A two-dimensional donor in a disc with a magnetic field and a flux line: local-energy bounds

In effective atomic units, H = ½(−i∇ + A)² − 1/r acts in the 2D continuum region r < 3, with ψ = 0 at r = 3. The vector potential A_φ = ½r + (1/3)/r describes a uniform field B = 1 and a line of 1/3 flux quanta at the centre. States go as e^(imφ). The wave function is regular at r = 0. Bound E, the lowest level with m = 1, from both sides. Levels are counted within that sector.

Bounds, including intermediate ones, are rounded outwards (lower ones down, upper ones up). Gaps and shortfalls come from the printed numbers.

Here ½(m/r + A_φ)² = (8/9)/r² + 2/3 + 0.125r², so the kinetic energy has angular momentum 4/3. The terms 2/3 + 0.125r² are at least 2/3. Removing the wall at r = 3 lowers every level, to the Coulomb level n = 4/3 + 1/2 = 11/6, so E ≥ −1²/(2·(11/6)²) + 2/3 ≥ 0.5179. A share 0.38 of the kinetic energy holds −1/r above its level n = 11/6, −(18/121)/0.38. The other 0.62 sees the empty cavity, whose lowest level exceeds 1.015, so E ≥ 0.62·1.015 − (18/121)/0.38 + 2/3 ≥ 0.9044. The tangent 1/r ≤ (175/288)/r² + 72/175 turns the empty cavity's Bessel order 4/3 into 3/4. That function's first positive zero exceeds 3.491, so E ≥ 3.491²/18 − 72/175 + 2/3 ≥ 0.9322.

Put r = 3x and write the radial function as r^(4/3) f(x). On 0 < x < 1,
  Hf = [−12x f″ − 44f′ − (72 − 144x − 243x³)f]/(216x).
The boundary condition is f(1) = 0. If f > 0 inside, E lies between the extremes of the local energy e = Hf/f (Barta). For e to stay finite, f needs f′(0) = −(18/11)f(0) (the cusp) and f″(1) = −(11/3)f′(1).

For f = a₀ + a₁x + a₂x² + a₃x³ that means 18a₀ + 11a₁ = 0, a₀ + a₁ + a₂ + a₃ = 0 and 11a₁ + 28a₂ + 51a₃ = 0, so f = 253 − 414x + 159x² + 2x³ = (1 − x)(253 − 161x − 2x²). Then e = (16144 − 7680x + 20397x² − 13041x³ − 162x⁴)/(18216 − 11592x − 144x²), which is least at x = 0 and greatest at x = 1, so 0.88 ≤ E ≤ 2.42.

Degree 4 allows:
  f = (1 − x)(77 − 49x − 46x² + 36x³) = 77 − 126x + 3x² + 82x³ − 36x⁴,
  f′ = −126 + 6x + 246x² − 144x³,
  f″ = 6 + 492x − 432x²,
  216x·Hf = 19824x − 35088x² + 24759x³ − 16218x⁴ − 4455x⁵ + 19926x⁶ − 8748x⁷,
  e = (6608 − 5088x + 3165x² − 2241x³ − 3726x⁴ + 2916x⁵)/(5544 − 3528x − 3312x² + 2592x³).
Expand both polynomials in x^j(1 − x)^(5 − j):
j | numerator | denominator | ratio
0 | 6608 | 5544 | 1.192
1 | 27952 | 24192 | 1.155
2 | 48893 | 38016 | 1.286
3 | 42806 | 26928 | 1.590
4 | 13975 | 8856 | 1.578
5 | 1634 | 1296 | 1.261
The denominators are positive, so f has no other zero and e is a weighted mean of the ratios. Rows 1 and 3 prove 1.155 ≤ E ≤ 1.590. Subdivision sharpens that to 1.186 ≤ E ≤ 1.477, with e least near x = 0.07.

Degree 9 does better:
  f = (1 − x)(451 − 287x − 412x² + 168x³ + 455x⁴ − 196x⁵ − 284x⁶ + 254x⁷ − 59x⁸) = 451 − 738x − 125x² + 580x³ + 287x⁴ − 651x⁵ − 88x⁶ + 538x⁷ − 313x⁸ + 59x⁹,
  f′ = −738 − 250x + 1740x² + 1148x³ − 3255x⁴ − 528x⁵ + 3766x⁶ − 2504x⁷ + 531x⁸,
  f″ = −250 + 3480x + 3444x² − 13020x³ − 2640x⁴ + 22596x⁵ − 17528x⁶ + 4248x⁷,
  216x·Hf = 132080x − 215592x² − 42007x³ + 182982x⁴ + 112737x⁵ − 383324x⁶ + 338845x⁷ − 132525x⁸ − 70704x⁹ + 139230x¹⁰ − 76059x¹¹ + 14337x¹²,
  e = (132080 − 83512x − 125519x² + 57463x³ + 170200x⁴ − 213124x⁵ + 125721x⁶ − 6804x⁷ − 77508x⁸ + 61722x⁹ − 14337x¹⁰)/(97416 − 61992x − 88992x² + 36288x³ + 98280x⁴ − 42336x⁵ − 61344x⁶ + 54864x⁷ − 12744x⁸).
Expand both polynomials in x^j(1 − x)^(10 − j):
j | numerator | denominator | ratio
0 | 132080 | 97416 | 1.35583
1 | 1237288 | 912168 | 1.35643
2 | 5066473 | 3736800 | 1.35583
3 | 11896479 | 8782560 | 1.35456
4 | 17779701 | 13110552 | 1.35614
5 | 17747383 | 13063680 | 1.35853
6 | 12052264 | 8888184 | 1.35599
7 | 5585573 | 4120848 | 1.35544
8 | 1707525 | 1256904 | 1.35852
9 | 312039 | 230040 | 1.35646
10 | 26382 | 19440 | 1.35710
Rows 3 and 5, rounded outwards, prove 1.35455 ≤ E ≤ 1.35853. Subdivision sharpens that to 1.35580 ≤ E ≤ 1.35710, with e least near x = 0.26.

The next level in the sector is Δ ≈ 1.99 higher. Polynomials fitted to flatten e about a numerical solution's energy, checked exactly, give:
degree | lower | upper | gap/Δ | seconds
5 | 1.320 | 1.412 | 0.046 | 0.007
7 | 1.3551 | 1.3576 | 0.0013 | 0.009
9 | 1.35628 | 1.35645 | 8.5e-5 | 0.01
11 | 1.3563619 | 1.3563690 | 3.6e-6 | 0.02
14 | 1.356365437 | 1.356365463 | 1.3e-8 | 0.03

At E ≈ 1.3564 the eigenfunction's series begins 1 − 1.64x − 0.278x² + 1.29x³ + 0.598x⁴ − 1.38x⁵, and f/451 begins 1 − 1.64x − 0.277x² + 1.29x³ + 0.636x⁴ − 1.44x⁵. The printed f of degree 9 has ⟨r⟩ ≈ 1.522, against 1.522 for the eigenfunction (both uncertified). Its bounds are 6.5e-4 Δ apart, while its mean energy is only 2.9e-8 Δ above E (from unrounded values). The comparison bounds fall short of the best upper bound by 0.42 Δ (free atom), 0.23 Δ (shared kinetic energy) and 0.21 Δ (inverse-square tangent).

The sector's lowest level of H + g/r is concave in g, with slope ⟨1/r⟩. Local-energy bounds put it above 1.43127 at g = 0.1, above 1.28052 at g = −0.1 and below 1.35637 at g = 0. The two chords give 0.7490 ≤ ⟨1/r⟩ ≤ 0.7585.